An electron and a repulsive charge in a hard sphere with a cubic field and a square-planar field

In atomic units and without spin, H = ½p² + 1/r − 0.01(x⁴ + y⁴ + z⁴ − 3x²y² − 3y²z² − 3z²x²) + 0.02(x⁴ − 6x²y² + y⁴) in the continuum ball r < 3, with ψ = 0 at its wall. Enclose E, the lowest level with L_z ≡ 0 mod 4, even parity in y and odd parity in z. Levels are counted within that sector.

Bounds are rounded outwards (lower ones and floors down, upper ones up). Gaps come from the printed numbers.

Split off U = −0.01(x⁴ + y⁴ + z⁴ − 3x²y² − 3y²z² − 3z²x²) + 0.02(x⁴ − 6x²y² + y⁴), which is at least −0.81 − 1.62 = −2.43 in the ball. The rest separates, and local energies bound its first levels:
level | orbital (m) | at least | with U = −2.43
1 | 2p (0) | 1.720 | −0.710
2 | 4f (0) | 3.214 | 0.784
3 | 3p (0) | 4.083 | 1.653
4 | 6h (0) | 5.324 | 2.894
5 | 6h (4) | 5.324 | 2.894
6 | 5f (0) | 6.644 | 4.214

Try f = r(3 − r)Y(1, 0), where Y(ℓ, m) are normalized spherical harmonics with Condon–Shortley signs, taken real and going as cos mφ.
  (x⁴ + y⁴ + z⁴ − 3x²y² − 3y²z² − 3z²x²)Y(1, 0) = r⁴[(4√21/63)Y(3, 0) + (√1155/231)Y(5, 4) + (5√33/99)Y(5, 0)], and ⟨r⁴⟩ = 189/11.
  (x⁴ − 6x²y² + y⁴)Y(1, 0) = r⁴[(8√1155/1155)Y(5, 4)], and ⟨r⁴⟩ = 189/11.
With ⟨½p²⟩ = 7/6 and ⟨1/r⟩ = 7/12, E ≤ 7/6 + 7/12 ≤ 1.750, and the variance is 0.3649. Temple's bound E ≥ ⟨H⟩ − variance/(ρ − ⟨H⟩) needs a floor ρ under level 2 but above ⟨H⟩, and 0.784 is too low.

To raise it, replace U by sU − 2.43(1 − s), so that every level rises with s. A floor ρ for one level then stays valid at larger s. There, each negative root of (H − ρ)v = μ(H − ρ)²v in a basis gives a floor ρ + 1/μ for one of the levels below (Lehmann). With 100 polynomials, and each s chosen beforehand from their Ritz values:
s | floor used | new floors, from level 1 | seconds, given the matrices
0.5 | 4.214 for level 6 | 0.504, 1.977, 2.867, 4.063, 4.153 | 0.006
0.95 | 4.063 for level 4 | 1.595, 3.046, 3.957 | 0.004
1 | 3.957 for level 3 | 1.716, 3.165 | 0.005
With ρ = 3.165 as the floor for level 2, the single function f gives E ≥ 1.7500 − 0.3649/1.415 ≥ 1.49. Two orthogonal functions, each normalized, do better:
function | row of H | row of H² | coefficient
r(3 − r)Y(1, 0) | 1.7500, 0.1076 | 3.427, 1.790 | 10
r(3 − r)(r − 15/8)Y(1, 0) | 0.1076, 4.3833 | 1.790, 25.627 | −1
That mixture has ⟨H⟩ ≈ 177.2313/101 ≈ 1.7548, ⟨H²⟩ ≈ 332.527/101 ≈ 3.292 and variance 0.213, so 1.60 ≤ E ≤ 1.76.

Lehmann's lower bound is Temple's for the best mixture. Here it and Ritz's upper bound use polynomials in r, x, y and z that vanish at the wall, and Δ ≈ 1.45 is the distance to level 2.
degree | functions | Lehmann from 3.165 | Ritz | gap/Δ | seconds, given the matrices
2 | 1 | 1.49 | 1.76 | 0.19 | 0.003
3 | 2 | 1.60 | 1.75 | 0.10 | 0.004
4 | 4 | 1.7112 | 1.7187 | 0.0052 | 0.004
5 | 6 | 1.7116 | 1.7186 | 0.0048 | 0.004
6 | 10 | 1.7142 | 1.7167 | 0.0017 | 0.004
8 | 20 | 1.716266 | 1.716294 | 1.9e-5 | 0.005
10 | 35 | 1.7162873 | 1.7162916 | 3.0e-6 | 0.005
12 | 56 | 1.716291210 | 1.716291228 | 1.2e-8 | 0.006
The first floor, 0.784, is below E itself.

The best function has ⟨x⁴ + y⁴ + z⁴ − 3x²y² − 3y²z² − 3z²x²⟩ ≈ 0.539 (f has 0) and ⟨x⁴ − 6x²y² + y⁴⟩ ≈ −0.155 (f has 0), and its largest weights are 0.9981 on Y(1, 0), 0.0013 on Y(3, 0), 3.0e-4 on Y(5, 0), 2.9e-4 on Y(5, 4) and 2.8e-7 on Y(7, 0) (uncertified).

Scaling the applied fields:
factor | steps in s | level 2's floor before | after | lower | upper
0.1 | 1 | 2.971 | 3.210 | 1.72047 | 1.72048
0.3 | 1 | 2.485 | 3.201 | 1.72013 | 1.72015
0.7 | 2 | 1.513 | 3.181 | 1.71844 | 1.71846
1 | 3 | 0.784 | 3.165 | 1.71629 | 1.71630
1.3 | 4 | 0.055 | 3.146 | 1.71335 | 1.71336